Casimir bounds for Mn₆Fe₄ as a 2×5 grid

Sites 1, 2, 3, 6, 7, 8 are Mn³⁺ (s = 2); sites 4, 5, 9, 10 are Fe³⁺ (s = 5/2). H = Σ J Sᵢ·Sⱼ over 13 bonds (model values, cm⁻¹):
J = 20 on 3–4, 4–5, 4–9, 5–10, 8–9, 9–10
J = 6 on 1–2, 1–6, 2–3, 2–7, 3–8, 6–7, 7–8
Bound E₀, the lowest of its 2.0×10⁷ energies, by splitting H into solvable pieces.

Bounds are rounded outwards (lower ones down, upper ones up). Gaps, the slack and its shares come from the printed numbers.

If H is a sum of pieces, E₀ is at least the sum of their lowest eigenvalues. S(A) sums the spins on the sites A, so S(A)² = Σ s(s+1) + 2Σ Sᵢ·Sⱼ. Two such spins of sizes a and b, coupled to c (written a ⊗ b → c), have S(A)·S(B) = [c(c+1) − a(a+1) − b(b+1)]/2. Images are under (1 6)(2 7)(3 8)(4 9)(5 10).

Minimizing each bond, E₀ ≥ −7×6×2×(2 + 1) − 2×20×2×(5/2 + 1) − 4×20×(5/2)×(5/2 + 1) = −1232. That would need S₄·S(3,5,9) = −7 − 2×8.75 = −24.5, below its minimum −20.

A star is a site with some of its neighbours. A linear program shares the couplings among stars:
  3 S₂·S(1,3,7) ≥ −3×2×(6 + 1) = −42; likewise S₇·S(2,6,8)
  3 S₃·S(2,4,8) ≥ −3×2×(13/2 + 1) = −45; likewise S₈·S(3,7,9)
  10 S₄·S(3,5,9) ≥ −10×(5/2)×(7 + 1) = −200; likewise S₉·S(4,8,10)
  3 S₁·S(2,6) ≥ −3×2×(4 + 1) = −30; likewise S₆·S(1,7)
  10 S₅·S(4,10) ≥ −10×(5/2)×(5 + 1) = −150; likewise S₁₀·S(5,9)
  7 S₃·S₄ ≥ −7×2×(5/2 + 1) = −49; likewise S₈·S₉
Pairs in several pieces get their full J: 2×3 = 6 on 1–2, 1–6, 2–3, 2–7, 3–8; 10 + 7 + 3 = 20 on 3–4; 2×10 = 20 on 4–5, 4–9, 5–10 (and pairs equivalent by symmetry). So E₀ ≥ −2×42 − 2×45 − 2×200 − 2×30 − 2×150 − 2×49 = −1032. Bicliques such as S(1,7)·S(2,6) gain nothing.

Any state's mean energy bounds E₀ from above. A collinear state with 2, 4, 6, 8, 10 down satisfies every bond and gives −4×125 − 2×100 − 7×24 = −868. In a coupled state Sᵢ acts as gᵢS(A) (projection theorem), with g = 1 at first. Joining A to B adds the energy K times the product S(A)·S(B), where K = Σ J gᵢgⱼ over the bonds between them:
  Align S(1,7) to 4: g = 1/2.
  Align S(4,8,10) to 7: g = 2/7 for s = 2 and 5/14 for s = 5/2.
  Align S(5,9) to 5: g = 1/2.
  S(1,7) with S₆, 4 ⊗ 2 → 2: product (6 − 20 − 6)/2 = −10, K = 2×6×(1/2) = 6, energy −60; g scales by (20 − 10)/6 = 5/3 and −2/3.
  S(1,6,7) with S₃, 2 ⊗ 2 → 4: product (20 − 6 − 6)/2 = 4, K = 0, energy 0; g scales by 1/2 and 1/2.
  S(4,8,10) with S(5,9), 7 ⊗ 5 → 2: product (6 − 56 − 30)/2 = −40, K = 4×20×(5/14)×(1/2) + 20×(2/7)×(1/2) = 120/7, energy −4800/7; g scales by (56 − 40)/6 = 8/3 and −5/3.
  S(1,3,6,7) with S(4,5,8,9,10), 4 ⊗ 2 → 2: product (6 − 20 − 6)/2 = −10, K = 20×(1/2)×(20/21) + 6×(1/2)×(16/21) + 6×(5/12)×(16/21) = 96/7, energy −960/7; g scales by (20 − 10)/6 = 5/3 and −2/3.
  S(1,3…10) with S₂, 2 ⊗ 2 → 0: product (0 − 6 − 6)/2 = −6, K = 2×6×(25/36) + 6×(5/6) = 40/3, energy −80.
So E₀ ≤ −60 − 4800/7 − 960/7 − 80 = −6740/7, with S = 0.

method | certified E₀ | relative gap to −992.38
13 bonds | ≥ −1232.00 | 24%
+ 28 stars | ≥ −1032.00 | 4.0%
+ 4 bicliques | ≥ −1032.00 | 4.0%
+ mixtures of S(A)², S(B)², S(A)·S(B) (0.7 s) | ≥ −1032.00 | 4.0%
SDP, ⟨O†O⟩ ≥ 0 for O linear in the spins (25 moments, <0.1 s) | ≥ −1241.83 | 25%
SDP, O quadratic (560 moments, 0.4 s) | ≥ −993.70 | 0.13%
collinear | ≤ −868.00 | 13%
coupled | ≤ −962.85 | 3.0%
matrix-product state (80 multiplets kept, S = 0, 1 s) | ≤ −992.38 | 0

Uncertified ⟨Sᵢ·Sⱼ⟩, averaged over images, in the matrix-product state (coupled state in brackets): −4.74 (−4.58) on 1–2, −5.07 (−5.00) on 1–6, −4.05 (−4.09) on 2–3, −4.64 (−4.17) on 2–7, −5.80 (−5.24) on 3–4, −4.38 (−3.81) on 3–8, −7.08 (−7.14) on 4–5, −6.82 (−7.14) on 4–9, −7.53 (−7.14) on 5–10. The last split's slack, −992.38 + 1032 = 39.62, divides among its pieces by how far their means in that state (from unrounded correlations) exceed their minima:
piece | mean | minimum | share with images
7 S₃·S₄ | −40.6 | −49 | 42%
10 S₅·S(4,10) | −146.1 | −150 | 20%
10 S₄·S(3,5,9) | −197.0 | −200 | 15%
3 S₃·S(2,4,8) | −42.7 | −45 | 12%
3 S₂·S(1,3,7) | −40.3 | −42 | 9%
3 S₁·S(2,6) | −29.44 | −30 | 3%
Rounding makes the shares total 101%.